A two-dimensional electron and a repulsive charge in a magnetic field, with a flux line: moment bounds

In effective atomic units H = ½(p + A)² + 1/r in the continuum plane, with A_φ = 2r + 0.25/r and no spin. Enclose E, the lowest level that goes as e^(imφ) with m = −2 and vanishes at the origin.

Bounds are rounded outwards (lower ones down, upper ones up). Gaps and percentages come from the printed numbers.

The radial potential is (49/32)/r² + 1/r − 3.5 + 2r². Without the charge, the lowest radial function is g = r^(7/4) exp(−r²), at 2. Write E = 2 − b. Then b < 0, and g as a trial gives b ≥ −0.997 > −2.

The true radial function ψ is positive, so μⱼ = ∫rʲgψ dr are moments of a positive measure. Testing the equation against rʲg gives (b + 2j)μⱼ₊₁ = −μⱼ + ½j(j + 7/2)μⱼ₋₁. From μ₀ = 1,
  μ₁ = −1/b
  μ₂ = (−μ₁ + (9/4)μ₀)/(b + 2) = (4 + 9b)/[4b(2 + b)]
  μ₃ = (−μ₂ + (11/2)μ₁)/(b + 4) = (−48 − 31b)/[4b(2 + b)(4 + b)]
  μ₄ = (−μ₃ + (39/4)μ₂)/(b + 6) = (816 + 1684b + 351b²)/[16b(2 + b)(4 + b)(6 + b)]
  μ₅ = (−μ₄ + 15μ₃)/(b + 8) = (−18096 − 15724b − 2211b²)/[16b(2 + b)(4 + b)(6 + b)(8 + b)]
  μ₆ = (−μ₅ + (85/4)μ₄)/(b + 10) = (627264 + 1277376b + 390664b² + 29835b³)/[64b(2 + b)(4 + b)(6 + b)(8 + b)(10 + b)]

So every Hankel determinant of the moments is positive. Each is cleared of positive factors here, and solved within the interval left so far.
  μ₀μ₂ − μ₁²: −8 + 9b² > 0, so b ≤ −0.94280.
  μ₁μ₃ − μ₂²: 320 + 136b − 272b² − 81b³ > 0, so b ≥ −0.98397.
  3×3, from μ₀ to μ₄: −7680 + 11008b + 34112b² + 384b³ − 24312b⁴ − 10660b⁵ − 1215b⁶ > 0, so b ≤ −0.96895.
  3×3, from μ₁ to μ₅: 14561280 + 25142784b + 4105472b² − 17384000b³ − 15952320b⁴ − 5757000b⁵ − 918332b⁶ − 53217b⁷ > 0, so b ≥ −0.97016.
  4×4, from μ₀ to μ₆: 85748613120 + 261053743104b + 115251609600b² − 374236807168b³ − 468440944640b⁴ − 69504983040b⁵ + 199491342336b⁶ + 165664261120b⁷ + 62946889920b⁸ + 13586026560b⁹ + 1704459840b¹⁰ + 115592472b¹¹ + 3269565b¹² > 0, so b ≤ −0.96968.

To illustrate, take b a little off the final result. At b = −0.98, μ₁ to μ₅ are 1.02041, 1.20548, 1.45919, 2.05065 and 2.82582, and the matrix from μ₁ has pivots 1.02, 0.0351 and −2.3. At b = −0.96, μ₁ to μ₄ are 1.04167, 1.16186, 1.50240 and 1.94955, and the matrix from μ₀ has pivots 1.00, 0.0768 and −0.51. So both are excluded.

Exact root isolation continues this, with abs(b) taken at the last upper bound:
last moment | degree in b | b ≥ | b ≤ | gap/abs(b) | seconds
μ₂ | 2 | −0.997 | −0.942 | 0.057 | <0.001
μ₃ | 3 | −0.984 | −0.942 | 0.043 | 0.001
μ₄ | 6 | −0.984 | −0.968 | 0.016 | 0.002
μ₅ | 7 | −0.9702 | −0.9689 | 0.0013 | 0.002
μ₆ | 12 | −0.97016 | −0.96968 | 4.9e-4 | 0.005
μ₇ | 14 | −0.969736 | −0.969684 | 5.4e-5 | 0.008
μ₈ | 20 | −0.969736 | −0.969715 | 2.2e-5 | 0.01
μ₉ | 22 | −0.9697185 | −0.9697158 | 2.8e-6 | 0.02
μ₁₀ | 30 | −0.96971844 | −0.96971743 | 1.0e-6 | 0.04
μ₁₁ | 33 | −0.96971759 | −0.96971743 | 1.6e-7 | 0.05
So 2.96971743 ≤ E ≤ 2.96971759. First-order theory gives b ≈ −√2·Γ(9/4)/Γ(11/4) ≈ −0.9962, which overstates the repulsion by 2.7%.